Sums of squares for the gap of a qutrit chain with a matrix-product ground state

On an infinite chain with the states |0⟩, |1⟩, |2⟩, Ω has amplitudes ⋯A(s₁)A(s₂)⋯, where
A(0) = [[1,1], [1,2]]
A(1) = [[3,0], [2,1]]
A(2) = [[2,−3], [1,−1]]
In H = Σhᵢ, each h projects 2 adjacent sites on the kernel of their density matrix in Ω. Bound the bulk gap Δ.

All bounds are rounded outwards (lower ones down, upper ones up). The percentage width comes from the printed bounds, as does the percentage after “at least”, which is rounded down.

The entries of A(s₁)A(s₂) give the 2-site states that occur in Ω:
(1,1): 2|00⟩ + 5|01⟩ + 3|02⟩ + 3|10⟩ + 9|11⟩ + 6|12⟩ − |20⟩ + |22⟩
(1,2): 3|00⟩ + |01⟩ − 4|02⟩ + 3|10⟩ − 9|12⟩ − 4|20⟩ − 3|21⟩ − 3|22⟩
(2,1): 3|00⟩ + 7|01⟩ + 4|02⟩ + 3|10⟩ + 8|11⟩ + 5|12⟩ + |21⟩ + |22⟩
(2,2): 5|00⟩ + 2|01⟩ − 5|02⟩ + 4|10⟩ + |11⟩ − 7|12⟩ − |20⟩ − |21⟩ − 2|22⟩
They span 4 of 9 dimensions. Products of length 2 span all 2×2 matrices and 3 sites have exactly 4 zero-energy states. So on any longer stretch those differ only by their end indices, and Ω is the infinite chain's only one. The range of h is the orthogonal complement, spanned by these vectors:
|00⟩ − |10⟩ − |21⟩ + |22⟩
|01⟩ − |02⟩ − |11⟩ + |12⟩ − |20⟩
|00⟩ − 2|01⟩ + 2|02⟩ + 3|10⟩ − |11⟩ − |20⟩ + |21⟩ + |22⟩
2|00⟩ − |01⟩ + |02⟩ − |10⟩ + |12⟩ + |20⟩ − |21⟩ − 4|22⟩
|00⟩ − |02⟩ − 3|10⟩ + |11⟩ − 2|20⟩ + 3|21⟩ − |22⟩

The transfer map E(X) = ΣA(s)XA(s)ᵀ is [[14,−5,−5,10], [9,3,−2,5], [9,−2,3,5], [6,3,3,6]] on X₁₁,X₁₂,X₂₁,X₂₂. From (x − 5)(x − 16)(x² − 5x + 24) = 0 its top eigenvalue is λ = 16, with left eigenvector L = [[6,−1], [−1,5]] and right R = [[5,5], [5,6]]. The next in modulus is 5, so the correlation length is 0.860.

One site has density matrix [[307,339,−66], [339,410,−77], [−66,−77,83]]/800. A single mode Σₓe^(ikx)(Oₓ − ⟨O⟩)Ω is orthogonal to Ω, so Δ is at most its energy f/S, where f and S are the Fourier sums over all x of ⟨O₀†HOₓ⟩ and of the connected Cₓ = ⟨O₀†Oₓ⟩. Cₓ and S come from unrounded values:
O | ⟨O⟩ | C₀, C₁, C₂ | f | k | S | Δ ≤
|0⟩⟨0| | 307/800 | 0.236, 0.0167, −0.00197 | 0.315 + 0.0186 cos k | π/3 | 0.260 | 1.25
|0⟩⟨1| | 339/800 | 0.333, −0.00589, −0.00626 | 0.432 − 0.0798 cos k | π/3 | 0.339 | 1.16
|0⟩⟨2| | −33/400 | 0.0969, 0.0121, 0.0130 | 0.08976 − 0.002183 cos k | 0 | 0.1614 | 0.543
|1⟩⟨0| | 339/800 | 0.204, −0.00589, −0.00626 | 0.258 − 0.0410 cos k | π/3 | 0.211 | 1.13
|1⟩⟨1| | 41/80 | 0.250, 9/400, −1/400 | 0.3263 + 0.02461 cos k | π/3 | 0.2815 | 1.21
|1⟩⟨2| | −77/800 | 0.0945, 0.0225, 0.0180 | 0.07848 − 0.02044 cos k | 0 | 0.1945 | 0.299
|2⟩⟨0| | −33/400 | 0.377, 0.0121, 0.0130 | 0.3050 + 0.02156 cos k | 0 | 0.4414 | 0.740
|2⟩⟨1| | −77/800 | 0.503, 0.0225, 0.0180 | 0.4093 + 0.01547 cos k | 0 | 0.6033 | 0.705
|2⟩⟨2| | 83/800 | 0.0930, 0.00385, −0.00844 | 0.04789 − 0.01612 cos k | π/3 | 0.1118 | 0.357
Optimizing a plane wave of one tensor B that replaces the A's on 1, 2, 3, 4, 5 sites (8, 24, 72, 216, 648 parameters, 3 s) gives Δ ≤ 0.107, 0.0955, 0.0951, 0.0950, 0.0950 at k = 0.

Lower bounds. Let εₘ be the least nonzero level of m consecutive terms with open ends. Terms more than 1 apart commute, so their products are ≥ 0, and ‖h‖ ≤ 1. Squaring the block and adding its translates, as Knabe did, then gives Δ ≥ (mεₘ − 1)/(m − 1), which no length below makes positive. More flexibly, a semidefinite program makes Σᵢⱼhᵢhⱼ/(m − |i − j|) − γΣhᵢ/m + Y⊗1 − 1⊗Y ≥ 0 on the block, where Y acts on the excited states of m − 1 terms, within each class of strings that they connect. Over all translates Y cancels and only distant products are missing, so H² ≥ γH and Δ ≥ γ.
m | largest matrix | εₘ ≥ | unknowns in Y | γ | seconds
2 | 27 | 0.1283 | 15 | fails (≈ −0.17) | 0.01
3 | 81 | 0.1291 | 276 | 0.0746 | 0.1
4 | 243 | 0.1175 | 3003 | 0.0931 | 9.6

What mattered at m = 3. Each version of that inequality is limited by a worst block state (uncertified), whose products at distance 0, 1, … add up to about the best γ, in units of its energy. With Y = 0 it has 15, 52, 33% of its energy on successive terms, whereas Y forces equal shares.
version | products by distance | γ
Y = 0 | 1.000, −1.310, 0.039 | none
no products beyond distance 1 | 1.000, −1.087 | none
full | 1.0000, −1.0147, 0.0893 | 0.0746

So 0.0931 ≤ Δ ≤ 0.0950, a width of 2.0% of the upper bound. The level ε₄ exceeds Δ by at least 23%. A ring of 9 sites has gap 0.0950 (uncertified).